Casimir inequalities for a spin-(½, ½, 1, ½) Heisenberg strip with four sites, one triangle, one square and one pendant spin per cell

Each cell n ∈ ℤ has spins aₙ, bₙ, cₙ and dₙ of lengths ½, ½, 1 and ½ (ħ = 1), and

H = Σₙ [2 aₙ·bₙ + aₙ·cₙ + bₙ·cₙ + aₙ·aₙ₊₁ + bₙ·bₙ₊₁ + cₙ·dₙ].

Bound the ground-state energy per cell, e, in exact rationals by adding angular momenta.

Bounds and percentage ranges are rounded outwards (lower ends down, upper ends up), but a fraction's decimal after ≈ is rounded to the nearest. The gap and percentages come from the printed bounds.

Averaged over n, let x = ⟨aₙ·bₙ⟩, y = ⟨aₙ·cₙ + bₙ·cₙ⟩/2, z = ⟨aₙ·aₙ₊₁ + bₙ·bₙ₊₁⟩/2 and u = ⟨cₙ·dₙ⟩, so that e = 2x + 2y + 2z + u. A block here is two groups of spins, with one coupling inside each and one between them. The pairs in a group of total length A add up to [A(A + 1) − Σs(s + 1)]/2, and groups of lengths A ≥ B have a scalar product in [−B(A + 1), AB]. A block's lowest level, averaged over its images under the lattice's symmetries, is a linear inequality on the means, and a linear program combines these.

Single bonds give x ≥ −3/4, y ≥ −1, z ≥ −3/4 and u ≥ −1, so e ≥ −3/2 − 2 − 3/2 − 1 = −6.

Blocks of three spins:
- With a₁ + b₁ of length 0 or 1, c₁·(a₁ + b₁) + 2 a₁·b₁ is at least 0 − 3/2 = −3/2 or −2 + 1/2 = −3/2, so x + y ≥ −3/4 (the last optimum had −7/4).
- a₂·(a₁ + a₃) ≥ −½×(1 + 1), so z ≥ −1/2 (was −3/4).
Then e = 2(x + y) + 2z + u ≥ −3/2 − 1 − 1 = −7/2 = −3.5. An optimal point is x = 0, y = −3/4, z = −1/2, u = −1. Such blocks of four, five or six gain nothing in x, y, z and u alone.

Bring in the uncoupled p = ⟨aₙ·dₙ + bₙ·dₙ⟩/2, which must cancel in the end:
- (a₁ + b₁ + c₁ + d₁)² ≥ 3/4 (spin ½ or more) puts its six pairs' sum at or above (3/4 − 3×3/4 − 2)/2, so x + 2y + u + 2p ≥ −7/4.
- a₂·(a₁ + b₂ + a₃) ≥ −½×(3/2 + 1), so x + 2z ≥ −5/4.
- With a₁ + b₁ of length 0 or 1, −2 d₁·(a₁ + b₁) + a₁·b₁ is at least 0 − 3/4 = −3/4 or −1 + 1/4 = −3/4, so x − 4p ≥ −3/4.
Then e = (x + 2y + u + 2p) + (1/2)(x + 2z) + (1/2)(x − 4p) + z ≥ −7/4 − 5/8 − 3/8 − 1/2 = −13/4 = −3.25. An optimal point is x = −1/4, y = −3/8, z = −1/2, u = −1, p = 1/8.

Bring in the uncoupled q = ⟨aₙ·cₙ₊₁ + bₙ·cₙ₊₁ + cₙ·aₙ₊₁ + cₙ·bₙ₊₁⟩/4, r = ⟨aₙ·bₙ₊₁ + bₙ·aₙ₊₁⟩/2 and t = ⟨aₙ·aₙ₊₂ + bₙ·bₙ₊₂⟩/2, which must cancel in the end:
- With a₁ + b₂ + c₂ + a₃ of length ½, 3/2 or 5/2, 5 a₂·(a₁ + b₂ + c₂ + a₃) + a₁·b₂ + a₁·c₂ + a₁·a₃ + b₂·c₂ + b₂·a₃ + c₂·a₃ is at least −15/4 − 7/4 = −11/2, −25/4 − 1/4 = −13/2 or −35/4 + 9/4 = −13/2, so 5x + 6y + 10z + 2q + 2r + t ≥ −13/2.
- With a₂ + b₂ of length 0 or 1, −c₁·(a₂ + b₂) + a₂·b₂ is at least 0 − 3/4 = −3/4 or −1 + 1/4 = −3/4, so x − 2q ≥ −3/4.
- b₁·a₂ ≤ ½×½, so r ≤ 1/4.
- a₁·a₃ ≤ ½×½, so t ≤ 1/4.
Then e = (1/7)(5x + 6y + 10z + 2q + 2r + t) + (4/7)(x + 2y + u + 2p) + (2/7)(x + 2z) + (2/7)(x − 4p) + (1/7)(x − 2q) + (3/7)u − (2/7)r − (1/7)t ≥ −13/14 − 1 − 5/14 − 3/14 − 3/28 − 3/7 − 1/14 − 1/28 = −22/7 ≈ −3.1429. An optimal point is x = −13/28, y = −3/14, z = −11/28, u = −1, p = 1/14, q = 1/7, r = 1/4, t = 1/4.

All two-group blocks of up to six among nine consecutive spins (ordered a₁, b₁, c₁, d₁, a₂, …), with 18 unknowns, give e ≥ −49/16 = −3.0625 from 7 inequalities, a separate certificate that is not printed. The uncoupled p, q, r and t were picked with hindsight, by trying subsets of the means in this program's certificate.

From above, take products of blocks in which two groups at full length are coupled to their least total spin. The projection theorem gives the moments, and a bond between blocks has their product. Periods of 1 and 2 cells were searched.
- Single spins, repeated every two cells: point a₁, c₁, b₂, c₂ up and b₁, d₁, a₂, d₂ down. Then x = −1/4, y = (−2×1/2 + 2×1/2)/4 = 0, z = −1/4 and u = −1/2, so e ≤ −3/2 = −1.5.
- Pairs, repeated every cell: couple a₁ with b₁ to a singlet, so that ⟨a₁·b₁⟩ = −3/4; couple c₁ with d₁ to total spin ½, pointing up, so that ⟨c₁·d₁⟩ = −1, ⟨cᶻ₁⟩ = 2/3 and ⟨dᶻ₁⟩ = −1/6. Then x = −3/4, y = 0, z = 0 and u = −1, so e ≤ −5/2 = −2.5.
- Up to five spins: nothing lower was found.

Numerically, locally translation-invariant density matrices on 10 spins certify e ≥ −2.888 (0.8 s for the best cluster tried), and a matrix-product state of bond dimension 32 certifies e ≤ −2.809 (2 s). The gap between the rational bounds −49/16 (from all two-group blocks) and −5/2 is 0.5625, about 20% of |e| ≈ 2.809. By the numerical bounds, the rational lower bound's own error is 31 to 46% of that gap.

The matrix-product state has x = −0.479, y = −0.155, z = −0.276, u = −0.990, p = 0.051, q = 0.068, r = 0.166 and t = 0.101 (uncertified). Its excess over −22/7 is the sum of each inequality's slack times its multiplier:

inequality | slack | multiplier | product
5x + 6y + 10z + 2q + 2r + t ≥ −13/2 | 0.984 | 1/7 | 0.141
x + 2y + u + 2p ≥ −7/4 | 0.073 | 4/7 | 0.042
x + 2z ≥ −5/4 | 0.219 | 2/7 | 0.063
x − 4p ≥ −3/4 | 0.067 | 2/7 | 0.019
x − 2q ≥ −3/4 | 0.135 | 1/7 | 0.019
u ≥ −1 | 0.010 | 3/7 | 0.004
r ≤ 1/4 | 0.084 | 2/7 | 0.024
t ≤ 1/4 | 0.149 | 1/7 | 0.021

These products, from the rounded means, add up to 0.333.

With coupling J on the y, z and u bonds, e = 2x + 2Jy + 2Jz + Ju. Keep to coupled pairs. Other blocks then matter too:
- a₂·(a₁ + c₂ + a₃) ≥ −½×(2 + 1), so y + 2z ≥ −3/2.
- c₁·(a₁ + b₁ + d₁) ≥ −1×(3/2 + 1), so 2y + u ≥ −5/2.

J | optimal x, y, z, u | e ≥
0 to 2/3 | −3/4, 0, −1/4, −1 | −3/2 − (3/2)J
2/3 to 2 | −1/4, −1/2, −1/2, −1 | −1/2 − 3J
2 to 8 | 0, −3/4, −3/8, −1 | −(13/4)J